Order of two Bloch levels at X in an orthorhombic lattice with space group Pbcm

A particle in the infinite continuum has H = −∇² + V, with

V = 0.3 C₁ + 0.3 C₂ − 0.3 C₃ − 0.3 C₄
C₁ = cos 2z
C₂ = sin x sin y
C₃ = sin x cos y sin z
C₄ = cos x cos 2z

The coordinates are the phases bᵢ·r of the cell's reciprocal basis, so ∇² = ∂x² + 1.5∂y² + 0.5∂z², with energies in units of ħ²b₁²/2m. Reciprocal vectors G = (h, j, l) have integer entries, and |G|² = h² + 1.5j² + 0.5l².

At Bloch vector k = (1/2, 0, 0), sector A is even under (x, y, z) → (−x, y + π, z), (x, −y + π, z + π) and (−x, −y, −z). Sector B is even under (x, y, −z + π) and (x, −y + π, z + π), and odd under (−x, y + π, z). Bound their lowest levels, E_A and E_B, and Δ = E_B − E_A.

Bounds are rounded outwards (lower ones down, upper ones up), and each term in a sum's upper bound is rounded up. Percentages, and bounds on Δ for this V, come from the printed numbers.

Term by term V ≥ −(0.3×1 + 0.3×1 + 0.3×1 + 0.3×1) = −1.2, and subdividing the cell proves V ≥ v = −0.82.

Sector A has symmetrized waves of kinetic energy 0.25, 1.75, 2.25, …, of which seven are needed.

function | kinetic energy t | mean square
f₁ = cos(x/2) | 0.25 | 1/2
f₂ = sin(x/2) sin y | 1.75 | 1/4
f₃ = sin(x/2) cos y sin z | 2.25 | 1/8
f₄ = cos(x/2) cos 2z | 2.25 | 1/4
f₅ = sin(3x/2) sin y | 3.75 | 1/4
f₆ = sin(3x/2) cos y sin z | 4.25 | 1/8
f₇ = cos(3x/2) cos 2z | 4.25 | 1/4

C₁f₁ = f₄
C₂f₁ = (1/2) f₂ + (1/2) f₅
C₃f₁ = (1/2) f₃ + (1/2) f₆
C₄f₁ = (1/2) f₄ + (1/2) f₇
Vf₁ = 0.15 f₂ − 0.15 f₃ + 0.15 f₄ + 0.15 f₅ − 0.15 f₆ − 0.15 f₇

So f₁ has energy θ = 0.25, and squared couplings (after normalization) w₂ = 0.15²/2 = 0.01125, w₃ = 0.15²/4 = 0.005625, w₄ = 0.15²/2 = 0.01125, w₅ = 0.15²/2 = 0.01125, w₆ = 0.15²/4 = 0.005625 and w₇ = 0.15²/2 = 0.01125. Orthogonal to f₁, H ≥ t + v ≥ 1.75 − 0.82 = 0.93. By the Schur complement, any E below 0.93 with Σ w/(t + v − E) ≤ θ − E is a lower bound. At E = 0.21 the sum is 0.01125/0.72 + 0.016875/1.22 + 0.01125/2.72 + 0.016875/3.22 ≤ 0.0157 + 0.0139 + 0.0042 + 0.0053 = 0.0391, and θ − E = 0.04, so E_A ≥ 0.21. Temple's inequality, with variance Σw = 0.05625 and the second level at least 0.93, gives 0.25 − 0.05625/0.68 ≥ 0.167. V averages 0 in f₂, so f₁ + u f₂ has energy (0.25 + 0.15 u + 0.875 u²)/(1 + 0.5 u²), and u = −0.1 gives E_A ≤ 0.243.

Sector B starts at t = 0.25, 1.75, 2.25, …, of which seven are needed.

function | t | mean square
g₁ = sin(x/2) | 0.25 | 1/2
g₂ = cos(x/2) sin y | 1.75 | 1/4
g₃ = cos(x/2) cos y sin z | 2.25 | 1/8
g₄ = sin(x/2) cos 2z | 2.25 | 1/4
g₅ = cos(3x/2) sin y | 3.75 | 1/4
g₆ = cos(3x/2) cos y sin z | 4.25 | 1/8
g₇ = sin(3x/2) cos 2z | 4.25 | 1/4

C₁g₁ = g₄
C₂g₁ = (1/2) g₂ − (1/2) g₅
C₃g₁ = (1/2) g₃ − (1/2) g₆
C₄g₁ = −(1/2) g₄ + (1/2) g₇
Vg₁ = 0.15 g₂ − 0.15 g₃ + 0.45 g₄ − 0.15 g₅ + 0.15 g₆ − 0.15 g₇

Here θ = 0.25, and w₂ = 0.15²/2 = 0.01125, w₃ = 0.15²/4 = 0.005625, w₄ = 0.45²/2 = 0.10125, w₅ = 0.15²/2 = 0.01125, w₆ = 0.15²/4 = 0.005625 and w₇ = 0.15²/2 = 0.01125. E must stay below 1.75 − 0.82 = 0.93. At E = 0.14 the sum is 0.01125/0.79 + 0.106875/1.29 + 0.01125/2.79 + 0.016875/3.29 ≤ 0.015 + 0.083 + 0.005 + 0.006 = 0.109, and θ − E = 0.11, so E_B ≥ 0.14. Temple's inequality, with variance Σw = 0.14625, gives 0.25 − 0.14625/0.68 ≥ 0.03. V averages 0 in g₄, so g₁ + u g₄ has energy (0.25 + 0.45 u + 1.125 u²)/(1 + 0.5 u²), and u = −0.22 gives E_B ≤ 0.21.

So far −0.103 ≤ Δ ≤ 0, which leaves the order open. Now let P project on a sector's n functions of least kinetic energy, listed above or not. Ritz's upper bound ignores the rest. Schur's lower bound keeps the couplings to them, but lowers V to −0.82 among them. Aronszajn's lowers W = V + 0.82 ≥ 0 to WP(PWP)⁻¹PW, and also bounds the second level, which Temple's inequality needs.

sector | n | Ritz (upper) | Schur | Aronszajn | Temple | (upper − best lower)/splitting | time
A | 1 | 0.250 | 0.211 | 0.212 | 0.170 | 87% | 4 ms
A | 5 | 0.2335 | 0.2235 | 0.2237 | 0.2126 | 22% | 4 ms
A | 13 | 0.225647 | 0.225595 | 0.225596 | 0.225390 | 0.12% | 4 ms
A | 31 | 0.2256016 | 0.2256002 | 0.2256002 | 0.2255913 | 0.0032% | 6 ms
A | 73 | 0.22560037 | 0.22560036 | 0.22560036 | 0.22560035 | 2.3×10⁻⁵% | 13 ms
B | 1 | 0.250 | 0.143 | 0.154 | 0.040 | 220% | 4 ms
B | 5 | 0.1902 | 0.1800 | 0.1803 | 0.1694 | 23% | 4 ms
B | 13 | 0.18226 | 0.18198 | 0.18198 | 0.18094 | 0.64% | 4 ms
B | 31 | 0.1820099 | 0.1820083 | 0.1820083 | 0.1819977 | 0.0037% | 6 ms
B | 73 | 0.18200846 | 0.18200845 | 0.18200845 | 0.18200844 | 2.3×10⁻⁵% | 13 ms

Hence −0.04359192 ≤ Δ ≤ −0.04359190, and B is lower. Among all the levels at this k (uncertified), E_A is band 2 and E_B is band 1.

First-order perturbation theory gives Δ = 0, missing the splitting. Second order gives 0.25 − 0.01125/1.5 − 0.016875/2 − 0.01125/3.5 − 0.016875/4 ≈ 0.22663 for A, which is provably too high, by about 2.4% of |Δ|. For B it gives 0.25 − 0.01125/1.5 − 0.106875/2 − 0.01125/3.5 − 0.016875/4 ≈ 0.18163, which is provably too low, by about 0.87% of |Δ|.

By Hellmann–Feynman, ⟨C⟩ is a level's slope in that term's amplitude. Every term has mean 0 in f₁ and g₁. The means in the converged states are uncertified, and the last column is proved.

term | mean in state A | in state B | Δ without the term
C₁ | −0.08 | −0.22 | [−0.000411, −0.000410]
C₂ | −0.07 | −0.07 | [−0.0443, −0.0442]
C₃ | 0.03 | 0.03 | [−0.0435, −0.0434]
C₄ | −0.02 | 0.13 | [−0.000001, 0.000001]